Lowest energy at 4 flux quanta per cell in a hexagonal lattice with plane group p31m

A spinless charge in the infinite plane has H = (−i∇ − A)² + V, with

V = −0.1 C₁ − 0.05 C₂
C₁ = cos x + cos y + cos(x − y)
C₂ = sin(3x − 2y) + sin(3x − y) − sin(2x − 3y) − sin(2x + y) − sin(x − 3y) − sin(x + 2y)

The coordinates are the phases bᵢ·r of the cell's reciprocal basis, so ∇² = ∂x² + ∂x∂y + ∂y², with energies in units of ħ²b₁²/2m. Reciprocal vectors G = (h, j) have integer entries, and |G|² = h² + hj + j². Lengths are in units of 1/b₁. The field B = curl A is uniform, and B times the cell's area is 2π × 4. Bound the bottom E₀ of the spectrum.

Bounds are rounded outwards (lower ones down, upper ones up) unless marked ≈, and the factors exp(−X/2) and √(1 − exp(−X)) below are rounded up. Percentages come from the printed numbers.

The cell's area is 4π²/√0.75, so B ≈ 0.551329, and without V the Landau levels are (2n + 1)B. Term by term V ≥ −(0.1×3 + 0.05×6) = −0.6, and subdividing the cell proves V ≥ v = −0.378. Hence E₀ ≥ B + v ≥ 0.173. By the diamagnetic inequality, E₀ is also at least its value with no field, which plane waves put above −0.018. To mix the two, let K = (−i∇ − A)² ≥ B and write H = 0.8K + (0.2K + V). The bracket is at least the bottom of −0.2∇² + V, which plane waves put above −0.097. So E₀ ≥ 0.8B − 0.097 ≥ 0.344, better than either.

Let P project on the lowest Landau level. It turns a wave exp(iG·r) into exp(−X/2) times a unitary, with X = |G|²/2B. These are the waves of V and V²:

wave | G² | sum of coefficients' sizes ≤ | X | exp(−X/2) ≤
C₁ | 1 | 3 | 0.907 | 0.636
C₂ | 7 | 6 | 6.35 | 0.042
C₃ = cos(2x − y) + cos(x − 2y) + cos(x + y) | 3 | 3 | 2.72 | 0.257
C₄ = sin(2x − y) − sin(x − 2y) − sin(x + y) | 3 | 3 | 2.72 | 0.257
C₅ = cos 2x + cos 2y + cos(2x − 2y) | 4 | 3 | 3.628 | 0.164
C₆ = cos(3x − 2y) + cos(3x − y) + cos(2x − 3y) + cos(2x + y) + cos(x − 3y) + cos(x + 2y) | 7 | 6 | 6.35 | 0.042
C₇ = cos(4x − 2y) + cos(2x − 4y) + cos(2x + 2y) | 12 | 3 | 10.9 | 0.005
C₈ = sin(4x − 2y) − sin(2x − 4y) − sin(2x + 2y) | 12 | 3 | 10.9 | 0.005
C₉ = sin(4x − 3y) + sin(4x − y) − sin(3x − 4y) − sin(3x + y) − sin(x − 4y) − sin(x + 3y) | 13 | 6 | 11.8 | 0.003
C₁₀ = cos 4x + cos 4y + cos(4x − 4y) | 16 | 3 | 14.5 | 0.001
C₁₁ = cos(5x − 4y) + cos(5x − y) + cos(4x − 5y) + cos(4x + y) + cos(x − 5y) + cos(x + 4y) | 21 | 6 | 19.0 | 0.001
C₁₂ = cos 5x + cos 5y + cos(5x − 5y) | 25 | 3 | 22.7 | 0.001
C₁₃ = cos(6x − 3y) + cos(3x − 6y) + cos(3x + 3y) | 27 | 3 | 24.5 | 0.001
C₁₄ = cos(6x − 4y) + cos(6x − 2y) + cos(4x − 6y) + cos(4x + 2y) + cos(2x − 6y) + cos(2x + 4y) | 28 | 6 | 25.4 | 0.001

So ‖PVP‖ ≤ 0.3×0.636 + 0.3×0.042 = 0.2034. Each wave leaks out of the level with amplitude √(1 − exp(−X)), so the squared coupling to higher levels is at most (0.3×0.773 + 0.3×1)² ≤ 0.2830. It's also at most ‖PV²P‖, and
V² = 0.0225 + 0.0125 C₁ + 0.005 C₂ + 0.0075 C₃ + 0.01 C₄ + 0.005 C₅ − 0.0025 C₆ − 0.0025 C₇ + 0.01 C₈ + 0.005 C₉ + 0.0025 C₁₀ + 0.0025 C₁₁ + 0.0025 C₁₂ − 0.0025 C₁₃ − 0.00125 C₁₄
makes that at most 0.0225 + 0.0375×0.636 + 0.03×0.042 + 0.0225×0.257 + 0.03×0.257 + 0.015×0.164 + 0.015×0.042 + 0.0075×0.005 + 0.03×0.005 + 0.03×0.003 + 0.0075×0.001 + 0.015×0.001 + 0.0075×0.001 + 0.0075×0.001 + 0.0075×0.001 ≤ 0.0646. The two blocks of H are at least B − 0.2034 ≥ 0.3479 and 3B + v ≥ 1.2759. The 2×2 matrix with that diagonal and squared coupling 0.0646 gives E₀ ≥ 0.282, which is no improvement. From above, the level's Gaussian state damps each wave by exp(−X). Centred at (0, 0)π, where C₁ ≈ 3.00 and C₂ ≈ 0, it gives E₀ ≤ 0.431.

The unitaries for (1, 0) and (0, 1) commute up to exp(±2πi × 1/4), so they reduce to 4×4 clock and shift matrices, times phases exp(iθ₁) and exp(iθ₂). Now let P keep N levels. At each θ, Ritz's method gives an upper bound. Any E < (2N + 1)B + v is a lower one if no eigenvalue falls below it on subtracting [PV²P − (PVP)²]/[(2N + 1)B + v − E] (Schur). The best state's energy is stationary in θ, so a grid of half-spacing δ misses it by at most ½Σ|V(G)|(|h| + |j|)²δ² ≈ 2.80δ², an allowance that the lower bounds include.

N | (2N + 1)B + v | E₀ ≥ | E₀ ≤ | width/(B − E₀) | allowance for θ | time
1 | 1.28 | 0.399 | 0.429 | 22% | 0.00059 | 1.6 s
2 | 2.38 | 0.4115 | 0.4195 | 5.9% | 0.00059 | 1.8 s
4 | 4.58 | 0.4145 | 0.4177 | 2.4% | 0.00059 | 2.0 s
8 | 8.99 | 0.41539 | 0.41617 | 0.58% | 0.00059 | 3.8 s
20 | 22.23 | 0.41544 | 0.41604 | 0.44% | 0.00059 | 11 s

So 0.41544 ≤ E₀ ≤ 0.41604, and the lattice lowers the energy by between 0.13528 and 0.13589. The table's percentages take B − E₀ as 0.13528. The lowest level's upper bound alone finds 90% of the proved 0.13528. At other fields:

flux quanta | B | E₀ | B − E₀
0 | 0 | [−0.018, −0.017] | [0.017, 0.018]
2 | 0.2757 | [0.189, 0.190] | [0.085, 0.087]
4 | 0.551329 | [0.41544, 0.41604] | [0.13528, 0.13589]
8 | 1.1027 | [0.903, 0.904] | [0.198, 0.200]